Temple's inequality for a Morse-like well

(a) A particle on the line has H = −d²/dx² + V with V = e^(−4x) + e^(−2x) − 4e^(−x) (ħ²/2m = 1). E₀ is its lowest energy. Enclose E₀ from the mean and variance of H in simple states, with a proved bound on the next level.
(b) As in (a), with V = e^(−4x) + 2e^(−2x) − 4e^(−x).

Bounds are rounded outwards (lower ones down, upper ones up), and energy variances are rounded up. Gaps and percentages come from the rounded numbers as printed.

(a) Put y = e^(−x) > 0, so that y′ = −y and V = y⁴ + y² − 4y.

Let E₁ be the bottom of the rest of the spectrum. The Morse potential V₀ = 4y² − 6y has levels eₙ = −(1 − n)² for n < 1, and a continuum from 0. Since
  V − V₀ = y⁴ − 3y² + 2y = y(y − 1)²(y + 2) ≥ 0
min–max gives E₁ ≥ 0.

If E₁ ≥ ρ, then (H − E₀)(H − ρ) ≥ 0, so a state of mean energy η < ρ and variance σ² gives Temple's bounds η − σ²/(ρ − η) ≤ E₀ ≤ η. Take ρ = 0.

For ψ = φ = y e^(−5y/2), (H + 1)ψ = (y⁴ − 21y²/4 + 7y/2)φ. Averaging over the normalized φ², ⟨yⁿ⁺¹⟩/⟨yⁿ⟩ = (n + 2)/5, so ⟨y⟩ = 2/5, ⟨y²⟩ = 6/25, ⟨y³⟩ = 24/125, ⟨y⁴⟩ = 24/125, ⟨y⁵⟩ = 144/625, ⟨y⁶⟩ = 1008/3125 and ⟨y⁸⟩ = 72576/78125. Then
  (ψ, (H + 1)ψ) = ⟨y⁴ − 21y²/4 + 7y/2⟩ = 24/125 − 63/50 + 7/5 = 83/250
  ‖(H + 1)ψ‖² = ⟨y⁸ − 21y⁶/2 + 7y⁵ + 441y⁴/16 − 147y³/4 + 49y²/4⟩ = 72576/78125 − 10584/3125 + 1008/625 + 1323/250 − 882/125 + 147/50 = 25851/78125
so η = −1 + 83/250 = −167/250 and σ² = 25851/78125 − (83/250)² < 0.221. Thus E₀ ≥ −167/250 − 0.221/(167/250) > −0.999.

For ψ = (1 − y/4)φ with φ = y e^(−2y), (H + 1)ψ = (−y⁵/4 + y⁴ + 3y³/4 − 9y²/2 + 11y/4)φ. Averaging over the normalized φ², ⟨yⁿ⁺¹⟩/⟨yⁿ⟩ = (n + 2)/4, so ⟨y⟩ = 1/2, ⟨y²⟩ = 3/8, ⟨y³⟩ = 3/8, ⟨y⁴⟩ = 15/32, ⟨y⁵⟩ = 45/64, ⟨y⁶⟩ = 315/256, ⟨y⁷⟩ = 315/128, ⟨y⁸⟩ = 2835/512, ⟨y⁹⟩ = 14175/1024 and ⟨y¹⁰⟩ = 155925/4096. Then
  ‖ψ‖² = ⟨y²/16 − y/2 + 1⟩ = 3/128 − 1/4 + 1 = 99/128
  (ψ, (H + 1)ψ) = ⟨y⁶/16 − y⁵/2 + 13y⁴/16 + 15y³/8 − 83y²/16 + 11y/4⟩ = 315/4096 − 45/128 + 195/512 + 45/64 − 249/128 + 11/8 = 979/4096
  ‖(H + 1)ψ‖² = ⟨y¹⁰/16 − y⁹/2 + 5y⁸/8 + 15y⁷/4 − 157y⁶/16 − 5y⁵/4 + 195y⁴/8 − 99y³/4 + 121y²/16⟩ = 155925/65536 − 14175/2048 + 14175/4096 + 4725/512 − 49455/4096 − 225/256 + 2925/256 − 297/32 + 363/128 = 11445/65536
so η = −1 + (979/4096)/(99/128) = −199/288 and σ² = (11445/65536)/(99/128) − (89/288)² < 0.131. Thus E₀ ≥ −199/288 − 0.131/(199/288) > −0.881.

So −0.881 ≤ E₀ ≤ −0.690, a gap of 27% of the binding energy. Numerically (uncertified) E₀ ≈ −0.7042. On the same scale the lower bounds −0.999 and −0.881 miss it by 42% and 25%, and the upper bounds −0.668 and −0.690 by 5.1% and 2.0%. By Eckart's inequality the last state has a squared overlap of at least (ρ − η)/(ρ − E₀) ≥ (199/288)/(0.881) ≥ 0.78 with the true one.

(b) Put y = e^(−x) > 0, so that y′ = −y and V = y⁴ + 2y² − 4y.

The Morse potential V₀ = 4y² − 6y has levels eₙ = −(1 − n)² for n < 1, and a continuum from 0. Since
  V − V₀ = y⁴ − 2y² + 2y = y(y − 1)²(y + 2) + y² ≥ 0
min–max gives E₁ ≥ 0.

Take ρ = 0.

For ψ = (1 + 2y)φ with φ = √y·e^(−3y), Hψ = (2y⁵ + y⁴ − 14y³ + 9y² − 5y/2 − 1/4)φ. Averaging over the normalized φ², ⟨yⁿ⁺¹⟩/⟨yⁿ⟩ = (n + 1)/6, so ⟨y⟩ = 1/6, ⟨y²⟩ = 1/18, ⟨y³⟩ = 1/36, ⟨y⁴⟩ = 1/54, ⟨y⁵⟩ = 5/324, ⟨y⁶⟩ = 5/324, ⟨y⁷⟩ = 35/1944, ⟨y⁸⟩ = 35/1458, ⟨y⁹⟩ = 35/972 and ⟨y¹⁰⟩ = 175/2916. Then
  ‖ψ‖² = ⟨4y² + 4y + 1⟩ = 2/9 + 2/3 + 1 = 17/9
  (ψ, Hψ) = ⟨4y⁶ + 4y⁵ − 27y⁴ + 4y³ + 4y² − 3y − 1/4⟩ = 5/81 + 5/81 − 1/2 + 1/9 + 2/9 − 1/2 − 1/4 = −257/324
  ‖Hψ‖² = ⟨4y¹⁰ + 4y⁹ − 55y⁸ + 8y⁷ + 204y⁶ − 258y⁵ + 301y⁴/2 − 38y³ + 7y²/4 + 5y/4 + 1/16⟩ = 175/729 + 35/243 − 1925/1458 + 35/243 + 85/27 − 215/54 + 301/108 − 19/18 + 7/72 + 5/24 + 1/16 = 1843/3888
so η = (−257/324)/(17/9) = −257/612 and σ² = (1843/3888)/(17/9) − (257/612)² < 0.0747. Thus E₀ ≥ −257/612 − 0.0747/(257/612) > −0.598.

So −0.598 ≤ E₀ ≤ −0.419, a gap of 40% of the binding energy. Numerically (uncertified) E₀ ≈ −0.4518. On the same scale the lower bound misses it by 32%, and the upper by 7.3%. By Eckart's inequality this state has a squared overlap of at least (ρ − η)/(ρ − E₀) ≥ (257/612)/(0.598) ≥ 0.7 with the true one.